⁷⁷Sr in the p3/2–f5/2–p1/2 shell model with a Gaussian force, spin 11/2

⁷⁷Sr is modelled as ten protons and eleven neutrons outside an inert ⁵⁶Ni core, in the finite basis of the orbits 1p3/2, 0f5/2 and 1p1/2 at ε = 0, 0.8 and 1.1 MeV. They interact only through the force v exp(−r₁₂²/(0.8 b)²), for oscillator orbitals of length b, with v = −40, −40, 0 and 0 MeV in triplet-even, singlet-even, triplet-odd and singlet-odd states. Bound E, the lowest of the 6 levels with spin I = 11/2.

After allowing for any numerical error, bounds are rounded outwards (lower ones down, upper ones up). Gaps come from the printed numbers.

Diagonal elements of the interaction V, in MeV:
p3/2–p3/2, J = 0…3: −1.57, −0.97, −0.46, −1.38
p3/2–f5/2, J = 1…4: −1.70, −0.80, −0.52, −0.80 (T = 0) and 0, −0.16, −0.06, −0.63 (T = 1)
p3/2–p1/2, J = 1, 2: −1.65, −1.38 (T = 0) and 0, −0.92 (T = 1)
f5/2–f5/2, J = 0…5: −1.43, −0.97, −0.47, −0.65, −0.20, −1.35
f5/2–p1/2, J = 2, 3: −0.49, −1.12 (T = 0) and −0.57, −0.05 (T = 1)
p1/2–p1/2, J = 0, 1: −0.78, −1.11
Between J = 0 pairs in p3/2, f5/2, p1/2, V ≈ [−1.57, −0.59, −1.11; −0.59, −1.43, −0.42; −1.11, −0.42, −0.78].

Average over all determinants of protons (p3/2)⁴ (f5/2)⁶, neutrons (p3/2)⁴ (f5/2)⁶ (p1/2)¹. Pair counts times means of the unrounded V, isospin 0 then 1, are 10·(−1.2597) + 18·(−0.6453) for p3/2–p3/2, 24·(−0.8329) + 72·(−0.2884) for p3/2–f5/2, 2·(−1.4825) + 6·(−0.5760) for p3/2–p1/2, 21·(−1.0633) + 45·(−0.3750) for f5/2–f5/2 and 3·(−0.8572) + 9·(−0.2641) for f5/2–p1/2. With Σε = 10.7, this centroid, taken without regard to spin, is −104.84.

H is the sum over 210 pairs of V + (ε₁ + ε₂)/20, whose lowest eigenvalues, with their (J, T), are at least −2.703 (0, 1), −2.466 (1, 0), −2.173 (1, 0), −1.597 (2, 0) and −1.596 (3, 0). So E ≥ 210·(−2.703) ≥ −567.63. By Sasaki's bound one pair state holds at most (21 − 1)/2 = 10 pairs, so filling the multiplets gives E ≥ 30·(−2.703) + 30·(−2.466) + 30·(−2.173) + 50·(−1.597) + 70·(−1.596) ≥ −411.83.

Minimizing ⟨H⟩ over two-body density matrices that obey necessary conditions gives a lower bound. Coupled to good angular momentum, the matrix has 63 entries, with ⟨I²⟩ = 143/4 (which fixes the spin only on average) and ⟨T²⟩ ≥ 3/4. D, Q and G require ⟨O†O⟩ ≥ 0 for O = aa, a†a† and a†a, and T1 and T2 require ⟨O†O + OO†⟩ ≥ 0 for a†a†a† and a†a†a, in blocks labelled by the rank and isospin of O. Where a row's optimum clearly violates a block not yet imposed, one is named.
conditions | blocks, largest size | E ≥ | gap | violated eigenvalue | time
D | 10, 5 | −455.90 | 5741% | G(1, 0): −31 | 30 ms
DQ | 20, 5 | −112.33 | 25% | G(1, 0): −0.011 | 40 ms
DG | 22, 8 | −114.58 | 62% | Q(2, 0): −0.11 | 70 ms
DQG | 32, 8 | −112.25 | 23% | T2(5/2, 1/2): −0.016 | 0.1 s
+T1 | 45, 22 | −112.25 | 23% | T2(5/2, 1/2): −0.016 | 0.2 s
+T2 | 60, 66 | −112.17 | 22% | – | 1 s
From above, diagonalization (8 states, 40 ms) gives −110.85. So −112.17 ≤ E ≤ −110.85 MeV, with the lower bound from the +T2 row, whose own certificate isn't printed. Gaps to that upper bound are shares of 6.01 MeV, the trial state's gain below the centroid.

In the trial state, the DQG certificate's squares make up its gap of 1.40 MeV (Q 95%, G 5%). Of its 12 G blocks, this matters most. Listed, from unrounded values, are the lowest eigenvalue at the DQ optimum, the MeV lost if the block is dropped, its squares' value in the trial state, and the main transitions in its leading square.
block | eigenvalue | loss | value | transitions
(1, 0) | −0.01 | 0.032 | 0.06 | 73% f5/2→p3/2, 22% p3/2→p3/2

The orbits' occupations (uncertified), and the number of pairs in the fullest J = 0 isotriplet:
optimum | p3/2 | f5/2 | p1/2 | pairs
DQ | 7.95 | 9.09 | 3.96 | 3.09
DQG | 7.97 | 9.05 | 3.98 | 3.02
+T1 | 7.97 | 9.05 | 3.98 | 3.02
+T2 | 7.98 | 9.04 | 3.99 | 3.01
diagonalization | 8.00 | 9.02 | 3.99 | 3.00

With ⟨H⟩ ≤ −110.85 added, the last rung proves that the lowest state has, on average, 7.45 to 8.00 nucleons in p3/2, 8.99 to 9.72 in f5/2 and 3.43 to 4.00 in p1/2. So f5/2 holds at least 2.28 fewer than the 12 of simple filling.